Casimir inequalities for a spin-1 Heisenberg strip with three sites, one hexagon and one octagon per cell

Each cell n ∈ ℤ has spins aₙ, bₙ and cₙ of length 1 (ħ = 1), and

H = Σₙ [aₙ·bₙ + cₙ·aₙ₊₂ + aₙ·aₙ₊₁ + bₙ·cₙ₊₁].

Bound the ground-state energy per cell, e, in exact rationals by adding angular momenta.

Bounds and percentage ranges are rounded outwards (lower ends down, upper ends up), but a fraction's decimal after ≈ is rounded to the nearest. The gap and percentages come from the printed bounds.

Averaged over n, let x = ⟨aₙ·bₙ + cₙ·aₙ₊₂⟩/2, y = ⟨aₙ·aₙ₊₁⟩ and z = ⟨bₙ·cₙ₊₁⟩, so that e = 2x + y + z. A block here is two groups of spins, with one coupling inside each and one between them. The pairs in a group of total length A add up to [A(A + 1) − Σs(s + 1)]/2, and groups of lengths A ≥ B have a scalar product in [−B(A + 1), AB]. A block's lowest level, averaged over its images under the lattice's symmetries, is a linear inequality on the means, and a linear program combines these.

Single bonds give x ≥ −2, y ≥ −2 and z ≥ −2, so e ≥ −4 − 2 − 2 = −8.

Blocks of three spins:
- a₃·(c₁ + b₃) ≥ −1×(2 + 1), so x ≥ −3/2 (the last optimum had −2).
- b₁·(a₁ + c₂) ≥ −1×(2 + 1), so x + z ≥ −3 (was −4).
- a₂·(a₁ + a₃) ≥ −1×(2 + 1), so y ≥ −3/2 (was −2).
Then e = x + (x + z) + y ≥ −3/2 − 3 − 3/2 = −6. An optimal point is x = −3/2, y = −3/2, z = −3/2.

Blocks of four spins:
- a₃·(c₁ + a₂ + b₃) ≥ −1×(3 + 1), so 2x + y ≥ −4 (was −9/2).
- a₂·(a₁ + b₂ + a₃) ≥ −1×(3 + 1), so x + 2y ≥ −4 (was −9/2).
Then e = (1/3)(2x + y) + (1/3)(x + 2y) + (x + z) ≥ −4/3 − 4/3 − 3 = −17/3 ≈ −5.6667. An optimal point is x = −4/3, y = −4/3, z = −5/3.

Blocks of five spins:
- a₃·(c₁ + a₂ + b₃ + a₄) ≥ −1×(4 + 1), so x + y ≥ −5/2 (was −8/3).
Then e = (x + y) + (x + z) ≥ −5/2 − 3 = −11/2 = −5.5. An optimal point is x = −1, y = −3/2, z = −2. Such blocks of six gain nothing in x, y and z alone.

All two-group blocks of up to six among nine consecutive spins (ordered a₁, b₁, c₁, a₂, …), with 17 unknowns, stay at −11/2.

From above, take products of blocks in which two groups at full length are coupled to their least total spin. The projection theorem gives the moments, and a bond between blocks has their product. Periods of 1, 2 and 3 cells were searched.
- Single spins, repeated every two cells: point a₁, b₂, c₂ up and b₁, c₁, a₂ down. Then x = −1, y = −1 and z = −1, so e ≤ −4.
- Pairs: nothing lower was found.
- Up to five spins, repeated every two cells: couple a₁ + c₂ (spin 2) with b₁ to total spin 1, pointing up, so that, for example, ⟨a₁·b₁⟩ = −3/2, ⟨aᶻ₁⟩ = 3/4 and ⟨bᶻ₁⟩ = −1/2; likewise a₂ + c₃ with b₂, pointing down. Then x = (−2×3/2 − 2×9/16)/4 = −33/32, y = −9/16 and z = −3/2, so e ≤ −33/8 = −4.125.

Numerically, locally translation-invariant density matrices on 7 spins certify e ≥ −5.420 (0.4 s for the best cluster tried), and a matrix-product state of bond dimension 32 certifies e ≤ −4.960 (3 s). The gap between the rational bounds −11/2 and −33/8 is 1.38, about 28% of |e| ≈ 4.960. By the numerical bounds, the rational lower bound's own error is 5 to 40% of that gap.

The matrix-product state has x = −1.196, y = −1.074 and z = −1.493 (uncertified). Its excess over −11/2, which includes its own error, is the sum of each inequality's slack times its multiplier:

inequality | slack | multiplier | product
x + y ≥ −5/2 | 0.230 | 1 | 0.230
x + z ≥ −3 | 0.311 | 1 | 0.311

These products, from the rounded means, add up to 0.541.

With coupling J on the z bonds, e = 2x + y + Jz. The inequalities above give:

J | optimal x, y, z | e ≥
0 to 1 | −3/2, −1, −3/2 | −4 − (3/2)J
1 to 4 | −1, −3/2, −2 | −7/2 − 2J